Zero-point energy of FAuCl⁻ with the exact kinetic energy

In FAuCl⁻, let ρ₁ and ρ₂ be the vectors from the central Au to F and Cl, in units of 2.011 and 2.295 Å, and θ the angle between them. Put uᵢ = 1/|ρᵢ|, zᵢ = 1 − uᵢ and d = cos θ + 1. With the commonest isotopes and the centre of mass removed, in cm⁻¹,

H = −0.2194∇₁² − 0.09153∇₂² − (0.1455∇₁ + 0.1275∇₂)² + V₁ + V₂ + (0.2194u₁² + 0.09153u₂²)(77900d − 18700d²) + W,
V₁ = 244000z₁² − 416000z₁³ + 40000000z₁⁶,
V₂ = 243000z₂² − 477000z₂³ + 70000000z₂⁶,
W = 24000z₁z₂.

The potential was fitted to B3LYP/def2-TZVPPD gradients near equilibrium, except for the sixth powers, which were added to keep each Vᵢ above most of its quadratic term. The bend had its last coefficient reduced in size, to leave it one minimum. The rounded numbers define H. Bound the lowest of its levels E₀ ≤ E₁ ≤ … with zero angular momentum. All claims are about this model, not about experiment.

Bounds, including any figure marked "at least", are rounded outwards (lower ones down, upper ones up), and the coefficients of inequalities in the safe direction. Gaps and percentages come from the printed bounds.

Three steps lead to a solvable operator below H. The term with the sum of gradients is the central Au atom's kinetic energy, which is nonnegative and is dropped. By Sturm's theorem V₁ ≥ 201000z₁² and V₂ ≥ 200000z₂². And completing squares, 24000z₁z₂ ≥ −9660z₁² − 15000z₂².

At zero angular momentum ψ depends only on the lengths ρᵢ and on c = cos θ, and on ρ₁ρ₂ψ each −∇ᵢ² acts as −∂²/∂ρᵢ² + uᵢ²L², with L² = −∂_c(1 − c²)∂_c. What is left therefore separates, since both bonds see the same angular operator L² + 77900d − 18700d². Its lowest levels λ are at least 393.97 and 1180.96, as found in Legendre polynomials with the potential among high degrees replaced by its minimum.

Each bond is then a Kratzer problem k(−∂²/∂ρ² + λu²) + Dz², with levels D(1 − g/n²) for g = D/k and n = v + ½ + √(g + λ + ¼), v = 0, 1, …. For Au–F, k = 0.2194 and D = 201000 − 9660 = 191340, so g ≈ 872106 and the lowest has n − √g ≈ 0.711045 and an energy of at least 291.03. For Au–Cl, k = 0.09153 and D = 200000 − 15000 = 185000, so g ≈ 2021200 and the lowest has n − √g ≈ 0.638638 and an energy of at least 166.09. Adding the two bonds' energies at the same λ, for quanta (v₁, v₂, angular), gives E₀ ≥ 457.12 from (0, 0, 0), E₁ ≥ 701.1 from (0, 0, 1), E₂ ≥ 716.75 from (0, 1, 0) and E₃ ≥ 865.32 from (1, 0, 0) (200 ms).

That bound on E₀ is 80.5 under the best upper bound below, or 15% of E₀. In the best trial state below (uncertified), the central atom's kinetic energy accounts for 34.1 of it, the lowered stretching curves for 34.1 and the cross terms for 9.2; the other 3.1 is gained by relaxing the state.

Now take ρ₁^1008.7 exp(−1007ρ₁) ρ₂^1502.7 exp(−1501ρ₂) (1 − cos θ)^354 times a polynomial in ρ₁, ρ₂ and cos θ. All integrals are rational multiples of its norm (3.2 s). The Ritz energy ε is an upper bound, and with E₁ ≥ 701.1 and the variance σ², Temple's lower bound is ε − σ²/(701.1 − ε), provided that the denominator is positive.

degree | functions | ε | σ² | Temple's bound | gap/E₀
0 | 1 | 539.1 | 1232 | 531.4 | 1.4%
2 | 10 | 537.8 | 184.6 | 536.6 | 0.22%
4 | 35 | 537.594 | 3.194 | 537.574 | 0.0037%
6 | 84 | 537.59211 | 0.02959 | 537.59192 | 3.5×10⁻⁵%
8 | 165 | 537.592098 | 0.0001819 | 537.592096 | 3.7×10⁻⁷%

So 537.592096 ≤ E₀ ≤ 537.592098 for FAuCl⁻. The harmonic frequencies of this H are 484.30, 321.30, 136.65 and 136.65, and half their sum, 539.45, is too high by at least 1.8. The best state has ⟨z₁⟩ = 0.00257, ⟨z₂⟩ = 0.00169 and ⟨d⟩ = 0.0028, uncertified.

Gaps and ratios use the printed bounds unless stated. Intermediate decimals and uncertified values are each rounded from full precision, but the half sum and the gain from relaxing use the printed ones. The final lower bound is the row of degree 8.